Borromean windows of AAAAAA and its parts, in two-Yukawa wells

Particles move in the three-dimensional continuum at zero total momentum, with H = Σkᵢpᵢ² + gΣxᵢⱼ v(rᵢⱼ), p = −i∇ and v(r) = exp(−2r)/r − exp(−r)/r. Here k = ħ²/2m is 1/2 for A, and x is 1 for AA. Like particles are bosons. For AAA, AAAA, AAAAA and AAAAAA, numbered as written, bound the critical g above which H has negative spectrum. Which can be bound while none of their parts is?

Bounds are rounded outwards (lower ones down, upper ones up), which can only narrow a proved window. The table's ratios come from the printed bounds, and are also rounded outwards.

Counting nodes at zero energy shows that p² + gv first binds at g₀ ∈ [2.9232, 2.9233]. So a pair binds at g₀(kᵢ + kⱼ)/x, which is in [2.923, 2.924] for AA.
If the kinetic energy T is at least Σaᵢⱼpᵢⱼ², with each pᵢⱼ conjugate to rᵢⱼ, then H ≥ 0 for g ≤ g₀ min(a/x). The naive shares (kᵢ + kⱼ)/(number of bodies − 1) drop each pair's overall motion, and Hall and Post's (kᵢ + kⱼ)(mᵢ + mⱼ)/Σm do not. Shares and their equations are exact rationals, used unrounded, and decimals of a/x are rounded down. In the other direction, a trial state has negative energy above g = ⟨T⟩/⟨−Σxv⟩.

AAA. For AA, the naive a/x = 1/2 gives 1.461, and Hall and Post's 2/3 gives 1.948. A Gaussian with ⟨r²⟩ ≈ 8.26 has ⟨T⟩ ≤ 0.5451 and ⟨Σxv⟩ ≤ −0.1835, so its energy is negative from g = 2.971.

AAAA. For AA, the naive a/x = 1/3 gives 0.974, and Hall and Post's 1/2 gives 1.461. A Gaussian with ⟨r²⟩ ≈ 8.26 has ⟨T⟩ ≤ 0.8176 and ⟨Σxv⟩ ≤ −0.3671, so its energy is negative from g = 2.228.

AAAAA. For AA, the naive a/x = 1/4 gives 0.730, and Hall and Post's 2/5 gives 1.169. A Gaussian with ⟨r²⟩ ≈ 8.26 has ⟨T⟩ ≤ 1.091 and ⟨Σxv⟩ ≤ −0.6119, so its energy is negative from g = 1.783.

AAAAAA. For AA, the naive a/x = 1/5 gives 0.584, and Hall and Post's 1/3 gives 0.974. A Gaussian with ⟨r²⟩ ≈ 8.26 has ⟨T⟩ ≤ 1.363 and ⟨Σxv⟩ ≤ −0.9178, so its energy is negative from g = 1.486.

Sums of correlated Gaussians (their number and time in brackets) give upper bounds. The last column is the critical g relative to the g at which one of the cluster's pairs first binds, so it is at most 1.
cluster | critical g ≥ | ≤, small basis | ≤, large basis | ratio
AAA | 1.948 | 2.346 (8, 0.3 s) | 2.341 (32, 5.8 s) | [0.666, 0.801]
AAAA | 1.461 | 1.879 (6, 1.7 s) | 1.874 (28, 36 s) | [0.499, 0.642]
AAAAA | 1.169 | 1.553 (5, 9.3 s) | 1.550 (12, 60 s) | [0.399, 0.531]
AAAAAA | 0.974 | 1.321 (4, 71 s) | 1.319 (7, 176 s) | [0.333, 0.452]
AAA is bound with no bound part for 2.341 < g ≤ 2.923. AAAA is bound with no bound part for 1.874 < g ≤ 1.948. AAAAA has negative spectrum before any pair does, but AAAA is only excluded up to 1.461, so which of them binds first is undecided. AAAAAA has negative spectrum before any pair does, but AAAAA is only excluded up to 1.169, so which of them binds first is undecided.